Is there a gap in a qubit chain with the move 1011 ↔ 1101?

Each site of an infinite chain has the states |0⟩, |1⟩, and H = Σhᵢ, where hᵢ acts on 4 consecutive sites as P₁ + (1/2)P₂, with orthogonal projectors on
P₁: 2|1011⟩ − |1101⟩
P₂: |1110⟩
Bound Δ, the infimum of the positive spectrum over all finite defects and domain walls between zero-energy states.

All bounds are rounded outwards (lower ones down, upper ones up). The percentage width comes from the printed bounds, as does the percentage after “at least”, which is rounded down.

The moves conserve the count N(1). Up to period 3, the repeating patterns on which no term acts are 0, 1, 01 and 001.

Upper bounds. H maps a finite defect in such patterns only to other shapes and positions of it, and any positive level among these is at least Δ (z is the Bloch phase per step, tried at ±1). A search of hundreds of defects for low levels gave these examples:
- …111 0 111… only hops, in steps of 1. On it 10H = 15 − 4z − 4z⁻¹. At z = 1 this is 7/10.
- …111 000… cannot move. On it H = 1/2.
- …0101 1010… only hops, in steps of 2. On it 5H = 5 − 2z − 2z⁻¹. At z = 1 this is 1/5.

On 5 sites, h₁+h₂ splits the strings on which it acts into connected classes:
01011 01101 (and 1 more with this spectrum): [[4,−2], [−2,1]]/5, eigenvalues 0, 1
01110 (and 2 more with this spectrum): 1/2
10111 11011 11101: [[8,−4,0], [−4,10,−4], [0,−4,7]]/10, characteristic polynomial 50x³ − 125x² + 87x − 16, eigenvalues 0.292, 0.752, 1.46

On 7 sites, h₁+h₂+h₃+h₄ has these lowest classes:
0001110 (and 15 more with this spectrum): 1/2
0010111 0011011 0011101: [[8,−4,0], [−4,10,−4], [0,−4,7]]/10, characteristic polynomial 50x³ − 125x² + 87x − 16, eigenvalues 0.292, 0.752, 1.46
0101110 0110110 0111010 (and 1 more with this spectrum): [[13,−4,0], [−4,10,−4], [0,−4,7]]/10, characteristic polynomial (x − 1)(100x² − 200x + 59), eigenvalues (10 − √41)/10, 1, (10 + √41)/10
0101111 0110111 0111011 0111101: [[8,−4,0,0], [−4,10,−4,0], [0,−4,15,−4], [0,0,−4,7]]/10, characteristic polynomial 100x⁴ − 400x³ + 533x² − 277x + 48, eigenvalues 0.373, 0.585, 1.18, 1.86
1010111 1011011 1011101 1101011 1101101 1110101: [[8,−4,0,0,0,0], [−4,18,−4,−4,0,0], [0,−4,15,0,−4,0], [0,−4,0,10,−4,0], [0,0,−4,−4,12,−4], [0,0,0,0,−4,7]]/10, characteristic polynomial 2500x⁶ − 17500x⁵ + 47525x⁴ − 63700x³ + 44061x² − 14738x + 1824, eigenvalues 0.293, 0.604, 0.835, 1.28, …
1011111 1101111 1110111 1111011 1111101: [[8,−4,0,0,0], [−4,10,−4,0,0], [0,−4,15,−4,0], [0,0,−4,15,−4], [0,0,0,−4,7]]/10, characteristic polynomial 5000x⁵ − 27500x⁴ + 55850x³ − 51825x² + 21783x − 3344, eigenvalues 0.402, 0.524, 1.05, 1.48, …

A short certificate, checked exactly, is M = 0.2{h₁,h₂} + 0.45{h₂,h₃} + 0.35{h₃,h₄} + 0.43{h₁,h₃} + 0.57{h₂,h₄} + {h₁,h₄} + ΣᵢΣ_P aᵢ(P) g(P) Pᵢ ≥ 0, where h = Σg(P) P:
projector | g | a₁, a₂, a₃, a₄ | g − Σa
P₁ | 1 | 0.15, 0.25, 0.22, 0.24 | 0.14
P₂ | 1/2 | 0.15, 0.1, 0.1, 0.01 | 0.14
The anticommutators have total weight 1 at each distance up to 3, as in H², and farther terms commute and have products ≥ 0. So the translates of M add up to at most H² − 0.14H, and Δ ≥ 0.14.

Lower bounds. Let εₘ be the least nonzero level of m consecutive terms with open ends. Terms more than 3 apart commute, so their products are ≥ 0, and ‖h‖ ≤ 1. Squaring the block and adding its translates, as Knabe did, then gives Δ ≥ (mεₘ − 3²)/(m − 3), which no length below makes positive. More flexibly, a semidefinite program makes Σᵢⱼhᵢhⱼ/(m − |i − j|) − γΣhᵢ/m + Y⊗1 − 1⊗Y ≥ 0 on the block, where Y acts on the excited states of m − 1 terms, within each class of strings that they connect. Over all translates Y cancels and only distant products are missing, so H² ≥ γH and Δ ≥ γ.
m | largest matrix | εₘ ≥ | in the class of | unknowns in Y | γ | seconds
4 | 6 | 0.2923 | 0010111 | 35 | 0.199999 | 0.2
5 | 10 | 0.2923 | 00010111 | – | not run | 0.03
6 | 15 | 0.2700 | 101010111 | – | not run | 0.05
7 | 21 | 0.2700 | 0101010111 | – | not run | 0.09
8 | 35 | 0.2530 | 10101010111 | – | not run | 0.2
9 | 56 | 0.2530 | 010101010111 | – | not run | 0.3

What mattered at m = 4. Each version of that inequality is limited by a worst block state (uncertified), whose products at distance 0, 1, … add up to about the best γ, in units of its energy. With Y = 0 it has 27, 34, 12, 27% of its energy on successive terms, whereas Y forces equal shares.
version | % of its energy in the leading parts of h | products by distance | γ
Y = 0 | P₁: 63, P₂: 37 | 0.8126, −0.3253, −0.4618, 0.0009 | 0.0263
full | P₁: 100 | 1.000, ≈0, −0.800, ≈0 | 0.199999

So 0.199999 ≤ Δ ≤ 1/5, a width of under 0.001% of the upper bound. The level ε₉ exceeds Δ by at least 26%.